63 particles with the Coulomb repulsion 1/r in a periodic 2D cell

63 identical classical particles lie in a periodic cell of area 63, which is a 60° rhombus. They and their images interact by v(r) = 1/r, in a uniform neutralizing background. Enclose e₀, the least value of the energy per particle e.

Bounds, including the one on the difference from the infinite crystal, are rounded outwards (lower ones down, upper ones up) after allowing for numerical error, which can move even a round value. Gaps come from the printed bounds.

The edges are 8.529, 8.529, and the wave exp(2πik·x) with indices (n₁ n₂) has k² = q/54.56, where q = n₁² + n₂² − n₁n₂. Take Ewald's split v = s + w with s = erfc(√π r)/r, and let a hat denote the Fourier transform. Then e = b + ½ Σ s(r) + ½ Σ m ŵ(k). The first sum is over a particle's partners and images, averaged over particles, and the second over k ≠ 0, with m = |Σ exp(2πik·x)|²/3969. The constant is b = [−ŝ(0) − w(0)]/2 = −2. Both sums are nonnegative, so e₀ ≥ −2.0001.

A Bravais lattice fits if its reciprocal basis has integer indices with determinant ±63. The best found are:
basis | q | first three r (partners) | ½ Σ s | ½ Σ m ŵ | e, at most
(3 9) (9 6) | 63, 63 | 1.075 (6), 1.861 (6), 2.149 (6) | 0.01974211 | 0.01974211 | −1.9605157
(1 8) (8 1) | 57, 57 | 1.022 (4), 1.218 (2), 1.641 (2) | 0.02224 | 0.02224 | −1.95552
(7 0) (1 9) | 49, 73 | 0.948 (2), 1.157 (4), 1.77 (4) | 0.0250 | 0.0250 | −1.9500
(7 7) (2 −7) | 49, 67 | 0.948 (2), 1.108 (2), 1.218 (2) | 0.02531 | 0.02531 | −1.9493
None of 304 numerical descents beats the first.

Following Delsarte and Yudin, move a function g(x) = Σ g_k cos(2πk·x)/63 from the first sum to the second. Both stay nonnegative if g lies below s summed over images and g_k ≥ −ŵ(k), and the bound rises by [g₀ − g(0)]/2. Linear programs find g, and Taylor bounds on boxes prove the inequality. Gaps are relative to the 0.0395 between b and the upper bound. Unused waves have g_k = 0, so their ½ Σ m ŵ is dropped, which is listed for the best trial on the same scale. The relaxed (dual) optimum can give an unused wave an impossible m ≤ −0.002, and the first with k² < 5.5 is named.
q up to | waves | lower bound | gap | dropped | violated | seconds
16 | 60 | −1.9976 | 94% | 50% | m(5 3) = −0.23 | 0.1
36 | 126 | −1.9855 | 63% | 50% | m(7 4) = −0.19 | 0.2
61 | 222 | −1.9808 | 51% | 50% | m(10 6) = −0.087 | 0.3
121 | 438 | −1.960908 | 0.99% | under 0.1% | m(12 10) = −0.26 | 0.7 (second of two passes)
183 | 672 | −1.9605232 | 0.019% | under 0.1% | – | 1.4 (second of two passes)
273 | 1002 | −1.9605180 | 0.0058% | under 0.1% | – | 2.3
So −1.9605180 ≤ e₀ ≤ −1.9605157. The smallest gaps also reflect the solver's tolerance, which tightens from row to row.

Some waves of the best certificate, with m averaged over those related by symmetry (uncertified; 0 means zero within the solvers' tolerance):
indices | number | q | k | ŵ | ŵ + g_k | m, relaxed | m, trial
(1 1) | 6 | 1 | 0.135 | 5.42 | 5.45 | 0 | 0
(2 1) | 6 | 3 | 0.234 | 2.37 | 2.39 | 0 | 0
(2 2) | 6 | 4 | 0.271 | 1.84 | 1.85 | 0 | 0
(7 4) | 12 | 37 | 0.824 | 0.0474 | 0.0246 | 0 | 0
(7 5) | 12 | 39 | 0.845 | 0.0403 | 0.0183 | 0 | 0
(7 6) | 12 | 43 | 0.888 | 0.0294 | 0.00962 | 0 | 0
(8 4) | 6 | 48 | 0.938 | 0.0200 | 0.00431 | 0 | 0
(7 7) | 6 | 49 | 0.948 | 0.0185 | 0.0029 | 0 | 0
(8 5) | 12 | 49 | 0.948 | 0.0185 | 0.0034 | 0 | 0
(8 6) | 12 | 52 | 0.976 | 0.0148 | 0.0015 | 0 | 0
(8 7) | 12 | 57 | 1.022 | 0.0102 | 3.4×10⁻⁵ | 0 | 0
(9 5) | 12 | 61 | 1.057 | 0.00760 | 0 | 0.00032 | 0
(9 6) | 12 | 63 | 1.075 | 0.00658 | 0 | 0.50 | 0.50
(8 8) | 6 | 64 | 1.083 | 0.00612 | 0 | 0.0013 | 0
(9 7) | 12 | 67 | 1.108 | 0.00494 | 0.00025 | 0 | 0
(9 8) | 12 | 73 | 1.157 | 0.00323 | 0.00096 | 0 | 0
(10 5) | 6 | 75 | 1.172 | 0.00281 | 0.00076 | 0 | 0
(10 6) | 12 | 76 | 1.180 | 0.00262 | 0.00093 | 0 | 0
(10 7) | 12 | 79 | 1.203 | 0.00213 | 0.0014 | 0 | 0
(9 9) | 6 | 81 | 1.218 | 0.00185 | 0.0018 | 0 | 0

The infinite triangular crystal has e = −1.96051579. The trial matches that, and nothing in this cell is more than 2.3×10⁻⁶ lower.